The π population of C5 in thiazole from density matrices under an energy cap

Thiazole, C₃H₃NS, is the planar ring S–CH–N–CH–CH, numbered 1 to 5 in that order. The ring atoms lie on a circle in the yz plane, with z pointing from its centre to S1 and numbers increasing from +z towards +y, and outside bonds are radial. It has S1–C2 = 1.73, C2–N3 = 1.31, N3–C4 = 1.35, C4–C5 = 1.39, C5–S1 = 1.71 and C–H = 1.09 Å. Ĥ is the Coulomb Hamiltonian of 6 π electrons (38 more are frozen) in 5 orbitals: π₁² π₂² π₃² of Hartree–Fock (RHF) in cc-pVDZ, and the 2 virtual π combinations closest to the STO-3G space. Its rounded integrals define a finite-basis problem, not the continuum one. Energies are in mEh, with totals counted from E(RHF) = −567.303 Eh. The Fock levels are π₁ −560 (26% on N3), π₂ −385 (50% on S1), π₃ −340 (31% each on C4 and C5), π₄ 197 (36% on C2) and π₅ 332 (40% on C4). Percentages are uncertified weights of orbitals on atoms and, below, of vectors in excitations i → a of the RHF determinant (only the largest are listed).

ψ is the lowest of 50 ¹A′ states (in Cs), and A is the π population of C5, the number of electrons in its atomic orbital. Operators are projected on these states. Atomic orbitals are the valence STO-3G functions, projected on the active orbitals and Löwdin-orthogonalized. Enclose ⟨A⟩ in ψ by semidefinite programs over the 190 elements of the one- and two-electron density matrices, given the electron number N, the spin S and an upper bound U on the energy. Bounds are rounded outwards. Widths are taken from the printed bounds; other table entries, intermediate steps and diagnostics use unrounded values.

The one-electron matrix of A has the rounded eigenvalues 0 (×4), 1. Filling the unrounded ones from either end with 3 pairs gives A₋ = 0 ≤ A ≤ A₊ = 2. Shell by shell, RHF gives 2×0.1338 (π₁) + 2×0.1125 (π₂) + 2×0.3133 (π₃) ≈ 1.119. Every state has ⟨O†O⟩ ≥ 0 for O ~ aa (D), a†a† (Q) and a†a (G), and ⟨O†O + OO†⟩ ≥ 0 for aaa (T1) and a†aa (T2). For O ~ a†a that keep its spin and spatial symmetry, the eigenstate ψ also obeys 10 Brillouin equations ⟨[Ĥ, O]⟩ = 0 (B) and, being the lowest, stability, ⟨[O†, [Ĥ, O]]⟩ ≥ 0 (St). So ⟨A⟩ lies between the extremes of A over all density matrices that pass these tests and have ⟨Ĥ⟩ ≤ U; no gap is needed. With U = −49.85, from full CI, verified dual solutions give these intervals, whose widths are in units of 0.0116, the distance from RHF's 1.1192 to the uncertified true 1.1076:
conditions | largest block | seconds | energy ≥ | ⟨A⟩ | width
D and occupations ≤ 2 | 15 | 0.090 | −1028 | [A₋, A₊] | 170
DQ | 15 | 0.14 | −96 | [0.76, 1.48] | 62
DQG | 25 | 0.29 | −52.9 | [1.01, 1.21] | 17
DQG + B | 25 | 0.27 | −52.9 | [1.089, 1.131] | 3.6
DQG + T1 + T2 | 125 | 3.4 | −49.860 | [1.102, 1.113] | 0.95
DQG + T1 + T2 + B | 125 | 3.2 | −49.860 | [1.1065, 1.1087] | 0.19

B removes 79% of the DQG width. It cannot raise the energy bound, since the relaxed set is closed under orbital rotations. T1 and T2 take the distance from that bound to U from 3.05 to 0.01, for which a square-root law predicts a width of 0.2×√(0.01/3.05) ≈ 0.011; it is 0.011. Keeping occupations between 0 and 2, DQG + B gives [1.082, 1.138] without D, [1.06, 1.18] without Q and [1.02, 1.23] without G.

On states of this N and S, with the squares O†O sorted by O's spin, the DQG certificates read, with rounded multipliers, A − 1.01 ⪰ 0.0162(U − Ĥ) + squares, whose mean in ψ includes 34% from singlet G, 33% from singlet Q and 13% from triplet G; and 1.21 − A ⪰ 0.0161(U − Ĥ) + squares, whose mean in ψ includes 35% from singlet Q, 31% from singlet G and 14% from triplet G. DQG's extreme one-electron density matrices (uncertified) differ most in:
element | of A | at the minimum | in ψ | at the maximum
π₃–π₄ | 0.299 | −0.055 | 0.001 | 0.057
π₂–π₄ | 0.179 | −0.073 | −0.022 | 0.033
π₃–π₅ | 0.22 | −0.050 | −0.007 | 0.035
π₁–π₄ | 0.196 | −0.022 | 0.007 | 0.044
The minimum has |⟨[Ĥ, O]⟩| = 69 for the rotation of π₃ into π₄, and a violated doublet T2 condition, led by a†(π₄) a(π₅) a(π₄). The maximum has |⟨[Ĥ, O]⟩| = 67 for the rotation of π₃ into π₄, and a violated doublet T2 condition, led by a†(π₄) a(π₅) a(π₄).

Looser caps give these intervals, beside the extremes over genuine states under the same cap:
cap U | all ¹A′ states (uncertified) | DQG | DQG + B | DQG + B + St
none | – | [A₋, A₊] | [0.09, 2.00] | [0.56, 1.70]
0 (RHF) | [0.71, 1.50] | [0.70, 1.52] | [1.01, 1.23] | [1.01, 1.23]
−48.4 (CISD) | [1.04, 1.18] | [0.99, 1.23] | [1.084, 1.136] | [1.084, 1.136]
−49.85 (full CI) | [1.1040, 1.1112] | [1.01, 1.21] | [1.089, 1.131] | [1.089, 1.131]

Under the RHF and CISD caps, DQG + B gives a narrower interval than perfect knowledge of which density matrices belong to states would. With no cap, B and St leave 57% of DQG's interval, and B alone 96%. The RHF value, 1.11915, is first excluded by DQG + T1 + T2, and DQG + T1 + T2 + B proves that correlation in this space lowers ⟨A⟩ by 0.0104 to 0.0127.